Proving the ground-state spin of a seven-site cluster with 14 bonds as a hopping varies

The seven sites have one orbital each, and the 14 bonds are 1–2–…–7, 1–6, 1–7, 2–4, 2–6, 3–6, 3–7, 4–7 and 5–7. The Hamiltonian is H = −t Σ hᵢⱼ + U Σ nᵢ↑nᵢ↓, where hᵢⱼ = Σσ (c†ᵢσ cⱼσ + h.c.) hops along a bond. Here t = 1 and U = 12, so energies are in units of t.

Let H(λ) be this Hamiltonian with the hopping on 1–6 and 5–7 multiplied by λ. E(S) is the finite model's lowest energy with four electrons and total spin S. Which spin is lowest at each point of 0.2 ≤ λ ≤ 1.6?

Lower bounds are rounded down, intervals where the spin is proved are rounded inwards, and those that contain a crossing outwards. Percentages come from the printed intervals.

Values on a grid prove nothing in between, but each E is a minimum of functions linear in λ, and so is concave. It therefore lies above the chord through any two lower bounds, between their points, and below the straight line ⟨H(λ)⟩ of any one trial state, whose slope is that state's hopping energy on the scaled bonds per unit λ. The lower bounds below come from verified Cholesky factorizations (the numbers of multiplets are 196 for S = 0 and 210 for S = 1; 0.5 s in all), and the lines from the lowest state at each point, rounded upwards.

λ | E(0) ≥ | line above E(0) | E(1) ≥ | line above E(1) | other spins ≥
0.2 | −6.4845 | −6.479 − 0.0267λ | −6.4410 | −6.3335 − 0.5373λ | −4.4575
0.29 | −6.4994 | −6.4089 − 0.3118λ | −6.4992 | −6.2827 − 0.7462λ | −4.4959
0.3 | −6.5027 | −6.3989 − 0.3455λ | −6.5068 | −6.2767 − 0.7664λ | −4.5003
0.5 | −6.6386 | −6.1431 − 0.9908λ | −6.6942 | −6.1511 − 1.086λ | −4.5922
0.8 | −7.0288 | −5.8084 − 1.5254λ | −7.0707 | −5.9503 − 1.4004λ | −4.7545
1 | −7.3515 | −5.665 − 1.6864λ | −7.3660 | −5.82 − 1.5458λ | −4.9699
1.1 | −7.5230 | −5.6075 − 1.7412λ | −7.5236 | −5.7578 − 1.6051λ | −5.0874
1.2 | −7.6994 | −5.5561 − 1.7859λ | −7.6868 | −5.6977 − 1.6575λ | −5.2104
1.6 | −8.4407 | −5.3843 − 1.9102λ | −8.3841 | −5.4749 − 1.8181λ | −5.7481

The lines above E(0) from λ = 1.2 and 1.6 meet at λ ≈ 1.38214, at a height of −8.0245. The nearest rival chord, under E(1), is at −8.0043 there and clears both ends too, so S = 0 on that whole interval. Between λ = 1.2 and 1.1, the chord under E(1) minus the line −5.5561 − 1.7859λ above E(0) goes from 0.01238 to −0.00301, which gives S = 0 from 1.2 down to 1.120. Between λ = 1 and 1.1, the chord under E(0) minus the line −5.82 − 1.5458λ above E(1) goes from 0.0143 to −0.00262, which gives S = 1 from 1 up to 1.084. The points were chosen one at a time, each near the middle of a long stretch that was still open. Using every interval's chords and the lines from its two ends, they decide this much:

point added | proved | share of the range left open
0.2 and 1.6 | S = 0 on (0.2, 0.23) and (1.5, 1.6) | 91%
1 | S = 0 on (0.2, 0.23) and (1.34, 1.6); S = 1 on (0.97, 1.05) | 74%
0.5 | S = 0 on (0.2, 0.25) and (1.34, 1.6); S = 1 on (0.41, 0.66) and (0.89, 1.05) | 49%
1.2 | S = 0 on (0.2, 0.25) and (1.14, 1.6); S = 1 on (0.41, 0.66) and (0.89, 1.07) | 33%
0.8 | S = 0 on (0.2, 0.25) and (1.14, 1.6); S = 1 on (0.41, 1.07) | 16%
0.3 | S = 0 on (0.2, 0.286) and (1.132, 1.6); S = 1 on (0.294, 1.073) | 4.8%
1.1 | S = 0 on (0.2, 0.2864) and (1.1072, 1.6); S = 1 on (0.2933, 1.1025) | 0.83%
0.29 | S = 0 on (0.2, 0.2902) and (1.1072, 1.6); S = 1 on (0.2908, 1.1025) | 0.38%

The singlet and the triplet cross somewhere in 0.2902 ≤ λ ≤ 0.2908. At λ = 0.29 their lines' slopes are −0.3118 and −0.7462, so raising λ favours the triplet. The triplet and the singlet cross somewhere in 1.1025 ≤ λ ≤ 1.1072. At λ = 1.1 their lines' slopes are −1.6051 and −1.7412, so raising λ favours the singlet.